The total spin of the ground state of a Heisenberg magnet on two tetrahedra that share an edge

Site i has spin sᵢ and spin vector Sᵢ (ħ = 1). How large can the total spin of a ground state be, and how much does a larger spin cost?
  (a) H = 2S₁·S₂ + S₁·S₃ + S₁·S₄ + S₂·S₃ + S₂·S₄ + S₃·S₄ + S₃·S₅ + S₃·S₆ + S₄·S₅ + S₄·S₆ + 2S₅·S₆, with spin 3/2 on sites 1, 2, 5 and 6; 1/2 on sites 3 and 4
  (b) H = S₁·S₂ + 2S₁·S₃ + 2S₁·S₄ + 2S₂·S₃ + 2S₂·S₄ + 3S₃·S₄ + 2S₃·S₅ + 2S₃·S₆ + 2S₄·S₅ + 2S₄·S₆ + S₅·S₆, with all spins 1

(a) First take the state with
  the singlets S₁·S₂ = S₅·S₆ = −15/4, S₃·S₄ = −3/4
A bond between separate factors of the state gives ⟨Sᵢᶻ⟩⟨Sⱼᶻ⟩. This gives ⟨H⟩ = 2·(−15/4) − 3/4 + 2·(−15/4) = −63/4 = −15.75.

Over all pairs of a group with total spin S, Σ Sᵢ·Sⱼ = [S(S+1) − Σ sᵢ(sᵢ+1)]/2. Two groups of sites whose spins add up to p and q have, at total spin S, a scalar product of at least [S(S+1) − p(p+1) − q(q+1)]/2. When a block's field μ equals one of its allowed values of S, S(S+1)/2 − μS is least there. A multiplet of spin 1 or more has a member with Σᵢ Sᵢᶻ ≥ 1. On it, write H as the sum of the left sides in
  (1/2)[S₁·S₂ − (S₁ + S₂)ᶻ] ≥ (1/2)[(2 − 2·(15/4))/2 − 1] = −15/8
  (1/2)[S₅·S₆ − (S₅ + S₆)ᶻ] ≥ −15/8
  (1/2)[S₁·S₂ + S₁·S₃ + S₂·S₃] ≥ (1/2)(3/4 − 2·(15/4) − 3/4)/2 = −15/8
  (1/2)[S₁·S₂ + S₁·S₃ + S₁·S₄ + S₂·S₃ + S₂·S₄ + S₃·S₄ − (S₁ + S₂ + S₃ + S₄)ᶻ] ≥ (1/2)[(2 − 2·(15/4) − 2·(3/4))/2 − 1] = −9/4
  (1/2)[S₁·S₂ + S₁·S₄ + S₂·S₄] ≥ −15/8
  (1/2)[S₃·S₄ + S₃·S₅ + S₃·S₆ + S₄·S₅ + S₄·S₆ + S₅·S₆ − (S₃ + S₄ + S₅ + S₆)ᶻ] ≥ (1/2)[(2 − 2·(3/4) − 2·(15/4))/2 − 1] = −9/4
  (1/2)[S₃·S₅ + S₃·S₆ + S₅·S₆] ≥ (1/2)(3/4 − 3/4 − 2·(15/4))/2 = −15/8
  (1/2)[S₄·S₅ + S₄·S₆ + S₅·S₆] ≥ −15/8
  Σᵢ Sᵢᶻ ≥ 1
The shared terms add up: 1/2 + 1/2 + 1/2 + 1/2 = 2 for S₁·S₂, S₅·S₆; −1/2 − 1/2 + 1 = 0 for S₁ᶻ, S₂ᶻ, S₅ᶻ, S₆ᶻ, S₃ᶻ, S₄ᶻ; 1/2 + 1/2 = 1 for S₁·S₃, S₂·S₃, S₁·S₄, S₂·S₄, S₃·S₄, S₃·S₅, S₃·S₆, S₄·S₅, S₄·S₆. So its energy is at least −59/4 = −14.75.

Every ground state therefore has spin 0, and reaching spin 1 costs at least −59/4 + 63/4 = 1. Numerically (uncertified) the two energies are −15.750 and −14.750, so that is all of the true cost.

(b) First take the state with
  S₁ + S₂ + S₅ + S₆ (spin 4) and S₃ + S₄ (spin 2) coupled to spin 2 up, with scalar product −10 and ⟨S₁ᶻ⟩ = ⟨S₂ᶻ⟩ = ⟨S₅ᶻ⟩ = ⟨S₆ᶻ⟩ = 5/6, ⟨S₃ᶻ⟩ = ⟨S₄ᶻ⟩ = −2/3
In a group of sites at its largest spin p, Sᵢ acts as sᵢ/p times the group's spin, and an inner bond gives sᵢsⱼ. The moments follow from a rule: if spins p and q are coupled to total spin S with Sᶻ = S, the first has the mean z component [S(S+1) + p(p+1) − q(q+1)]/(2S + 2). This gives ⟨H⟩ = 1 + 2·(−5/4) + 2·(−5/4) + 2·(−5/4) + 2·(−5/4) + 3 + 2·(−5/4) + 2·(−5/4) + 2·(−5/4) + 2·(−5/4) + 1 = −15.

A multiplet of spin 3 or more has a member with Σᵢ Sᵢᶻ ≥ 3. On it, write H as the sum of the left sides in
  (1/2)(−S₁·S₂) ≥ −1/2
  (1/2)(−S₅·S₆) ≥ −1/2
  (1/2)[S₃·(S₁ + S₂ + S₅ + S₆) − 4(S₁ + S₂ + S₃ + S₅ + S₆)ᶻ] ≥ (1/2)[(20 − 2 − 20)/2 − 16] = −17/2
  (1/2)[S₄·(S₁ + S₂ + S₅ + S₆) − 4(S₁ + S₂ + S₄ + S₅ + S₆)ᶻ] ≥ −17/2
  S₁·S₂ + S₁·S₃ + S₁·S₄ + S₂·S₃ + S₂·S₄ + S₃·S₄ − (S₁ + S₂ + S₃ + S₄)ᶻ ≥ (2 − 4·2)/2 − 1 = −4
  (1/2)[S₁·S₂ + S₁·S₃ + S₁·S₄ + S₂·S₃ + S₂·S₄ + S₃·S₄ − 2(S₁ + S₂ + S₃ + S₄)ᶻ] ≥ (1/2)[(6 − 4·2)/2 − 4] = −5/2
  S₃·S₄ + S₃·S₅ + S₃·S₆ + S₄·S₅ + S₄·S₆ + S₅·S₆ − (S₃ + S₄ + S₅ + S₆)ᶻ ≥ −4
  (1/2)[S₃·S₄ + S₃·S₅ + S₃·S₆ + S₄·S₅ + S₄·S₆ + S₅·S₆ − 2(S₃ + S₄ + S₅ + S₆)ᶻ] ≥ −5/2
  6Σᵢ Sᵢᶻ ≥ 18
Here −1/2 + 1 + 1/2 = 1 for S₁·S₂, S₅·S₆; 1/2 + 1 + 1/2 = 2 for S₁·S₃, S₂·S₃, S₃·S₅, S₃·S₆, S₁·S₄, S₂·S₄, S₄·S₅, S₄·S₆; −(1/2)·4 − 1 − (1/2)·2 − 1 − (1/2)·2 + 6 = 0 for S₃ᶻ, S₄ᶻ; −(1/2)·4 − (1/2)·4 − 1 − (1/2)·2 + 6 = 0 for S₁ᶻ, S₂ᶻ, S₅ᶻ, S₆ᶻ; 1 + 1/2 + 1 + 1/2 = 3 for S₃·S₄. So its energy is at least −13.

Every ground state therefore has spin at most 2, and reaching spin 3 costs at least −13 + 15 = 2. Numerically the two energies are −15.000 and −11.000, so that is 50% of the true cost.